Casimir bounds for Cu₉ as a triangle of triangles

All 9 sites are Cu²⁺ (s = 1/2). H = Σ J Sᵢ·Sⱼ over 12 bonds (model values, cm⁻¹):
J = 30 on 1–2, 1–3, 2–3, 4–5, 5–6, 7–8, 7–9, 8–9
J = 20 on 1–9, 3–4, 6–7
J = 10 on 4–6
Bound E₀, the lowest of its 512 energies, by splitting H into solvable pieces.

Bounds are rounded outwards (lower ones down, upper ones up). Gaps, the slack and its shares come from the printed numbers.

If H is a sum of pieces, E₀ is at least the sum of their lowest eigenvalues. S(A) sums the spins on the sites A, so S(A)² = Σ s(s+1) + 2Σ Sᵢ·Sⱼ. Two such spins of sizes a and b, coupled to c (written a ⊗ b → c), have S(A)·S(B) = [c(c+1) − a(a+1) − b(b+1)]/2. Images are under (1 9)(2 8)(3 7)(4 6).

Minimizing each bond, E₀ ≥ −8×30×(1/2)×(1/2 + 1) − 3×20×(1/2)×(1/2 + 1) − 10×(1/2)×(1/2 + 1) = −232.5. That would need S₁·S(2,3,9) = −3×0.75 = −2.25, below its minimum −1.25.

A star is a site with some of its neighbours. A linear program shares the couplings among stars:
  10 S₁·S(2,3,9) ≥ −10×(1/2)×(3/2 + 1) = −12.5; likewise S₉·S(1,7,8)
  15 S₃·S(1,2,4) ≥ −15×(1/2)×(3/2 + 1) = −18.75; likewise S₇·S(6,8,9)
  5 S₄·S(3,5,6) ≥ −5×(1/2)×(3/2 + 1) = −6.25; likewise S₆·S(4,5,7)
  5 S₁·S(2,3) ≥ −5×(1/2)×(1 + 1) = −5; likewise S₉·S(7,8)
  15 S₂·S(1,3) ≥ −15×(1/2)×(1 + 1) = −15; likewise S₈·S(7,9)
  25 S₅·S(4,6) ≥ −25×(1/2)×(1 + 1) = −25
Pairs in several pieces get their full J: 15 + 10 + 5 = 30 on 1–2, 1–3; 2×10 = 20 on 1–9; 2×15 = 30 on 2–3; 15 + 5 = 20 on 3–4; 25 + 5 = 30 on 4–5; 2×5 = 10 on 4–6 (and pairs equivalent by symmetry). So E₀ ≥ −2×12.5 − 2×18.75 − 2×6.25 − 2×5 − 2×15 − 25 = −140. No weights do better: ⟨Sᵢ·Sⱼ⟩ = −0.625 on 1–2, 8–9; −0.375 on 1–3, 2–3, 7–8, 7–9; −0.25 on 1–9, 4–6; −0.5 on 3–4, 4–5, 5–6, 6–7 obeys all such inequalities at this energy. But it makes S(1,2,3)² = 2.25 + 2×(−0.625 − 2×0.375) = −0.5, below its minimum 0.75.

Adding triangles:
  15 S(1,2,3)² ≥ 15×(1/2)×(3/2) = 11.25; likewise S(7,8,9)²
  20 S₄·S(3,5) ≥ −20×(1/2)×(1 + 1) = −20; likewise S₆·S(5,7)
  5 S(4,5,6)² ≥ 5×(1/2)×(3/2) = 3.75
  20 S₁·S₉ ≥ −20×(1/2)×(1/2 + 1) = −15
Pairs in several pieces get their full J: 20 + 10 = 30 on 4–5 (and pairs equivalent by symmetry). Subtract the squares' s(s+1) terms, 105×0.75 = 78.75. So E₀ ≥ 2×11.25 − 2×20 + 3.75 − 15 − 78.75 = −107.5.

S(A)², S(B)² and S(A)·S(B) commute, so mixed pieces are solvable too, bonded or not:
  10 S₁·S(2,3,9) + (5/3) S(2,3,9)² is least at 1/2 ⊗ 3/2 → 1: 10×(−5/4) + (5/3)×(15/4) = −25/4 [2 images]
  5 S(1,4)·S(2,3) + 5 S(2,3)² is least at 1 ⊗ 1 → 0: 5×(−2) + 5×2 = 0 [2 images]
  −(10/3) S₁·S(7,8) + (5/6) S(7,8)² is least at 1/2 ⊗ 1 → 3/2: −(10/3)×(1/2) + (5/6)×2 = 0 [2 images]
  (15/2) S(1,2,3)² ≥ (15/2)×(1/2)×(3/2) = 45/8; likewise S(7,8,9)²
  (15/2) S(3,4,5)² ≥ (15/2)×(1/2)×(3/2) = 45/8; likewise S(5,6,7)²
  (15/2) S(4,5,6)² ≥ (15/2)×(1/2)×(3/2) = 45/8
  −5 S₂·S₄ ≥ −5×(1/2)×(1/2) = −5/4; likewise S₆·S₈
  −15 S₃·S₅ ≥ −15×(1/2)×(1/2) = −15/4; likewise S₅·S₇
  −5 S₄·S₆ ≥ −5×(1/2)×(1/2) = −5/4
Pairs in several pieces get their full J: 15 + 10 + 5 = 30 on 1–2, 1–3; 10/3 − 10/3 = 0 on 1–7, 1–8; 2×10 = 20 on 1–9; 15 + 10 + 10/3 + 5/3 = 30 on 2–3; 5 − 5 = 0 on 2–4; 15 + 5 = 20 on 3–4; 15 − 15 = 0 on 3–5; 2×15 = 30 on 4–5; 15 − 5 = 10 on 4–6 (and pairs equivalent by symmetry). Subtract the squares' s(s+1) terms, (875/6)×(3/4) = 875/8. So E₀ ≥ −2×25/4 + 2×45/8 + 2×45/8 + 45/8 − 2×5/4 − 2×15/4 − 5/4 − 875/8 = −105.

Any state's mean energy bounds E₀ from above. A collinear state with 2, 4, 6, 9 down frustrates 1–3, 4–6, 7–8 and gives −6×7.5 − 3×5 + 2.5 + 2×7.5 = −42.5. In a coupled state Sᵢ acts as gᵢS(A) (projection theorem), with g = 1 at first. Joining A to B adds the energy K times the product S(A)·S(B), where K = Σ J gᵢgⱼ over the bonds between them:
  Align S(5,7) to 1: g = 1/2.
  S₁ with S₂, 1/2 ⊗ 1/2 → 0: product (0 − 0.75 − 0.75)/2 = −0.75, K = 30, energy −22.5.
  S(5,7) with S₆, 1 ⊗ 1/2 → 1/2: product (0.75 − 2 − 0.75)/2 = −1, K = 30×(1/2) + 20×(1/2) = 25, energy −25; g scales by (2 − 1)/0.75 = 4/3 and −1/3.
  S₈ with S₉, 1/2 ⊗ 1/2 → 0: product (0 − 0.75 − 0.75)/2 = −0.75, K = 30, energy −22.5.
  S₃ with S(5,6,7), 1/2 ⊗ 1/2 → 1: product (2 − 0.75 − 0.75)/2 = 0.25, K = 0, energy 0; g scales by 1/2 and 1/2.
  S(3,5,6,7) with S₄, 1 ⊗ 1/2 → 1/2: product (0.75 − 2 − 0.75)/2 = −1, K = 20×(1/2) + 30×(1/3) + 10×(−1/6) = 55/3, energy −55/3.
So E₀ ≤ −2×22.5 − 25 − 55/3 = −265/3, with S = 1/2 carried by S(3…7).

method | certified E₀ | relative gap to −94.930
12 bonds | ≥ −232.500 | 145%
+ 27 stars | ≥ −140.000 | 47%
+ 3 triangles | ≥ −107.500 | 13%
16 pieces as above | ≥ −105.000 | 11%
best mixed pieces found (0.3 s) | ≥ −103.654 | 9.2%
SDP, ⟨O†O⟩ ≥ 0 for O linear in the spins (20 moments, <0.1 s) | ≥ −149.061 | 57%
SDP, O quadratic (218 moments, 0.1 s) | ≥ −96.988 | 2.2%
collinear | ≤ −42.500 | 55%
coupled | ≤ −88.333 | 6.9%
diagonalization (blocks ≤ 48, <0.1 s) | −94.931 to −94.930 | 0

Uncertified ⟨Sᵢ·Sⱼ⟩, averaged over images, in the ground state (coupled state in brackets): −0.117 (−0.750) on 1–2, −0.063 (0.000) on 1–3, −0.619 (0.000) on 1–9, −0.519 (0.000) on 2–3, −0.364 (−0.500) on 3–4, −0.467 (−0.417) on 4–5, 0.200 (0.167) on 4–6. The last split's slack, −94.93 + 105 = 10.07, divides among its pieces by how far their means in that state (from unrounded correlations) exceed their minima:
piece | mean | minimum | share with images
−15 S₃·S₅ | −2.24 | −3.75 | 30%
7.5 S(3,4,5)² | 6.65 | 5.625 | 20%
7.5 S(1,2,3)² | 6.39 | 5.625 | 15%
10 S₁·S(2,3,9) + (5/3) S(2,3,9)² | −5.62 | −6.25 | 13%
5 S(1,4)·S(2,3) + 5 S(2,3)² | 0.47 | 0 | 9%
−5 S₂·S₄ | −0.88 | −1.25 | 7%
−5 S₄·S₆ | −1.00 | −1.25 | 2%
7.5 S(4,5,6)² | 5.85 | 5.625 | 2%
−(10/3) S₁·S(7,8) + (5/6) S(7,8)² | 0.035 | 0 | 1%
Rounding makes the shares total 99%.

Diagonalization finds S = 1/2 for the ground state. It puts other total spins, led by 3/2, above −78.554, so at least 16.376 cm⁻¹ higher.